Is there a bond in the 6fσ state of LiH³⁺?

An electron in ℝ³ has H = −½Δ − 3/r_A − 1/r_B in atomic units, with A and B fixed R apart. In ξ = (r_A+r_B)/R and η = (r_B−r_A)/R, the level that becomes 6f in the united atom, 6fσ, has axial angular momentum m = 0, 2 nodes in ξ and 3 nodes in η. With its energy E(R), does W = E + 3/R have a well, or dip under its limit at infinite R?

Bounds are rounded outwards (lower ones down, upper ones up), with distances after "good to" rounded up. The percentage and the limit on t come from the printed numbers, and are rounded down.

3sσ, 4pσ, 5dσ and 6fσ never cross, so at large R they end at −1/2 (n = 3 on A), −9/32 (n = 4 on A), −9/50 (n = 5 on A) and −1/8 (n = 6 on A), 6fσ with parabolic numbers n₁ = 2, n₂ = 3. There W ≈ −1/8 + 2/R − 3/R² + 58/R³ (uncertified), which repels at long range through the charges 1 and 2 of the fragments.

With E = −2p²/R², 2r_Ar_B(H−E) is the sum of X = −∂(ξ²−1)∂ + p²(ξ²−1) − 4Rξ on ξ > 1 and Y = −∂(1−η²)∂ + p²(1−η²) − 2Rη on |η| < 1. X's third eigenvalue α and Y's fourth β grow with p and cancel at the level, so 6fσ lies above a trial energy exactly when α + β > 0 there. On Laguerre and Legendre series, X and Y are diagonal plus a sum of squares. Dropping the squares beyond a cut gives exact floors under α and β, and zeroing the coefficients beyond it gives ceilings. At R = 15, cuts at N Laguerre and L Legendre terms give:
N | L | W ≥ | W ≤ | above −1/8?
4 | 5 | −0.119 | 0.016 | yes
4 | 7 | −0.031 | 0.007 | yes
4 | 9 | −0.004 | 0.004 | yes
5 | 11 | 0.001 | 0.002 | yes

By the virial theorem the product RE falls as R grows, with slope −⟨−½Δ⟩. So a floor under E at R keeps W ≥ −1/8 inwards as far as (RE + 3)/(−1/8). From R = 150:
E(150) ≥ −0.132, so RW ≥ 150×(−0.132) + 3 = −16.8, good to 135.
E(135) ≥ −0.133, so RW ≥ 135×(−0.133) + 3 = −14.955, good to 120.
E(120) ≥ −0.134, so RW ≥ 120×(−0.134) + 3 = −13.08, good to 105.
E(105) ≥ −0.135, so RW ≥ 105×(−0.135) + 3 = −11.175, good to 90.
E(90) ≥ −0.137, so RW ≥ 90×(−0.137) + 3 = −9.33, good to 75.
E(75) ≥ −0.139, so RW ≥ 75×(−0.139) + 3 = −7.425, good to 60.
E(60) ≥ −0.143, so RW ≥ 60×(−0.143) + 3 = −5.58, good to 45.
E(45) ≥ −0.149, so RW ≥ 45×(−0.149) + 3 = −3.705, good to 30.
E(30) ≥ −0.16, so RW ≥ 30×(−0.16) + 3 = −1.8, good to 15.
E(15) ≥ −0.199, so RW ≥ 15×(−0.199) + 3 = 0.015, which isn't negative.
These 10 steps (80 ms) prove W ≥ −1/8 for all R ≤ 150. They exclude neither a well above −1/8 nor one beyond 150. The 2/R alone would allow steps of 2/(1/8) ≈ 16; the first is 15, and the shortest but the last 15.

At R = 15, E ≤ −0.1984 lies at least 0.0734 under −1/8, which is at least 36.7% of the repulsion 3/15. Multiplying both charges by t and dividing R by t multiplies E by t² and the repulsion by t³, so 6fσ would dip under its limit for t < 0.367.